Envelope bounds from Coulomb and oscillator tangents

(a) A particle in four dimensions has H = −∇² + V with V = r + 4√(r² + 16) (ħ²/2m = 1). E(n, ℓ) is the level with n radial nodes and angular momentum ℓ. Enclose E(0, 0), E(0, 8) and E(1, 5).
(b) As in (a), with V = 4r + 4√(r² + 16).
(c) As in (a), with V = 8r + 4√(r² + 16).

Bounds are rounded outwards (lower ones down, upper ones up). Percentage gaps come from the rounded numbers as printed.

(a) Here V′ = 1 + 4r/√(r² + 16), and
  (r²V′)′ = 8r²(r² + 24)/(r² + 16)^(3/2) + 2r ≥ 0
  (V′/r)′ = −4r/(r² + 16)^(3/2) − 1/r² ≤ 0
So V is convex in −1/r and concave in r². It lies above each tangent A − Z/r, with levels A − Z²/(2n + 2ℓ + 3)², and below each tangent B + ω²r², with levels B + ω(4n + 2ℓ + 4).

E(0, 0). The best Coulomb contact solves r³V′ = 9/2, near r = 1.27. At r = 4/3, Z = r²V′ = 16/9 + 32√10/45 and A = V + rV′ = 8/3 + 88√10/15, so E ≥ 8/3 + 88√10/15 − (16/27 + 32√10/135)² > 19.41. For the oscillator r³V′ = 8 near 1.49. At r = 3/2, ω² = V′/(2r) = 1/3 + 4√73/73 and B = V − rV′/2 = 3/4 + 137√73/73, so E ≤ 3/4 + 137√73/73 + 4√(1/3 + 4√73/73) < 20.37.

E(0, 8). The best Coulomb contact solves r³V′ = 361/2, near r = 3.65. At r = 11/3, Z = r²V′ = 121/9 + 5324√265/2385 and A = V + rV′ = 22/3 + 1544√265/795, so E ≥ 22/3 + 1544√265/795 − (121/171 + 5324√265/45315)² > 32.08. For the oscillator r³V′ = 200 near 3.77. At r = 11/3, ω² = V′/(2r) = 3/22 + 6√265/265 and B = V − rV′/2 = 11/6 + 818√265/795, so E ≤ 11/6 + 818√265/795 + 20√(3/22 + 6√265/265) < 32.80.

E(1, 5). The best Coulomb contact solves r³V′ = 225/2, near r = 3.18. At r = 10/3, Z = r²V′ = 100/9 + 2000√61/549 and A = V + rV′ = 20/3 + 688√61/183, so E ≥ 20/3 + 688√61/183 − (20/27 + 400√61/1647)² > 29.07. For the oscillator r³V′ = 162 near 3.54. At r = 7/2, ω² = V′/(2r) = 1/7 + 4√113/113 and B = V − rV′/2 = 7/4 + 177√113/113, so E ≤ 7/4 + 177√113/113 + 18√(1/7 + 4√113/113) < 31.38.

The bounds, and their gap as a share of the state's kinetic energy, are
level | lower | upper | numerical (uncertified) | kinetic energy (uncertified) | gap
E(0, 0) | 19.41 | 20.37 | 20.257 | 1.75 | 55%
E(0, 8) | 32.08 | 32.80 | 32.682 | 6.99 | 10%
E(1, 5) | 29.07 | 31.38 | 31.070 | 6.30 | 37%

(b) Here V′ = 4 + 4r/√(r² + 16), and
  (r²V′)′ = 8r²(r² + 24)/(r² + 16)^(3/2) + 8r ≥ 0
  (V′/r)′ = −4r/(r² + 16)^(3/2) − 4/r² ≤ 0
So V is convex in −1/r and concave in r².

E(0, 0). The best Coulomb contact solves r³V′ = 9/2, near r = 0.969. At r = 1, Z = r²V′ = 4 + 4√17/17 and A = V + rV′ = 8 + 72√17/17, so E ≥ 8 + 72√17/17 − (4/3 + 4√17/51)² > 22.71. For the oscillator r³V′ = 8 near 1.16. At r = 5/4, ω² = V′/(2r) = 8/5 + 8√281/281 and B = V − rV′/2 = 5/2 + 537√281/562, so E ≤ 5/2 + 537√281/562 + 4√(8/5 + 8√281/281) < 24.29.

E(0, 8). The best Coulomb contact solves r³V′ = 361/2, near r = 3.04. At r = 3, Z = r²V′ = 288/5 and A = V + rV′ = 256/5, so E ≥ 256/5 − (288/95)² = 379136/9025 > 42.00. For the oscillator r³V′ = 200 near 3.14. At r = 13/4, ω² = V′/(2r) = 8/13 + 8√17/85 and B = V − rV′/2 = 13/2 + 681√17/170, so E ≤ 13/2 + 681√17/170 + 20√(8/13 + 8√17/85) < 43.06.

E(1, 5). The best Coulomb contact solves r³V′ = 225/2, near r = 2.63. At r = 5/2, Z = r²V′ = 25 + 125√89/89 and A = V + rV′ = 20 + 228√89/89, so E ≥ 20 + 228√89/89 − (5/3 + 25√89/267)² > 37.66. For the oscillator r³V′ = 162 near 2.94. At r = 3, ω² = V′/(2r) = 16/15 and B = V − rV′/2 = 112/5, so E ≤ 112/5 + 18√(16/15) = 112/5 + 24√15/5 < 41.00.

The bounds, and their gap as a share of the state's kinetic energy, are
level | lower | upper | numerical (uncertified) | kinetic energy (uncertified) | gap
E(0, 0) | 22.71 | 24.29 | 23.973 | 2.87 | 55%
E(0, 8) | 42.00 | 43.06 | 42.841 | 10.1 | 10%
E(1, 5) | 37.66 | 41.00 | 40.404 | 9.13 | 37%

(c) Here V′ = 8 + 4r/√(r² + 16), and
  (r²V′)′ = 8r²(r² + 24)/(r² + 16)^(3/2) + 16r ≥ 0
  (V′/r)′ = −4r/(r² + 16)^(3/2) − 8/r² ≤ 0
So V is convex in −1/r and concave in r².

E(0, 0). The best Coulomb contact solves r³V′ = 9/2, near r = 0.800. At r = 3/4, Z = r²V′ = 9/2 + 27√265/1060 and A = V + rV′ = 12 + 274√265/265, so E ≥ 12 + 274√265/265 − (3/2 + 9√265/1060)² > 26.14. For the oscillator r³V′ = 8 near 0.964. At r = 1, ω² = V′/(2r) = 4 + 2√17/17 and B = V − rV′/2 = 4 + 66√17/17, so E ≤ 4 + 66√17/17 + 4√(4 + 2√17/17) < 28.48.

E(0, 8). The best Coulomb contact solves r³V′ = 361/2, near r = 2.61. At r = 8/3, Z = r²V′ = 512/9 + 512√13/117 and A = V + rV′ = 128/3 + 272√13/39, so E ≥ 128/3 + 272√13/39 − (512/171 + 512√13/2223)² > 53.18. For the oscillator r³V′ = 200 near 2.69. At r = 8/3, ω² = V′/(2r) = 3/2 + 3√13/26 and B = V − rV′/2 = 32/3 + 176√13/39, so E ≤ 32/3 + 176√13/39 + 20√(3/2 + 3√13/26) < 54.63.

E(1, 5). The best Coulomb contact solves r³V′ = 225/2, near r = 2.24. At r = 7/3, Z = r²V′ = 392/9 + 1372√193/1737 and A = V + rV′ = 112/3 + 968√193/579, so E ≥ 112/3 + 968√193/579 − (392/135 + 1372√193/26055)² > 47.34. For the oscillator r³V′ = 162 near 2.52. At r = 5/2, ω² = V′/(2r) = 8/5 + 4√89/89 and B = V − rV′/2 = 10 + 153√89/89, so E ≤ 10 + 153√89/89 + 18√(8/5 + 4√89/89) < 51.83.

The bounds, and their gap as a share of the state's kinetic energy, are
level | lower | upper | numerical (uncertified) | kinetic energy (uncertified) | gap
E(0, 0) | 26.14 | 28.48 | 27.982 | 4.15 | 56%
E(0, 8) | 53.18 | 54.63 | 54.313 | 13.7 | 11%
E(1, 5) | 47.34 | 51.83 | 50.921 | 12.4 | 36%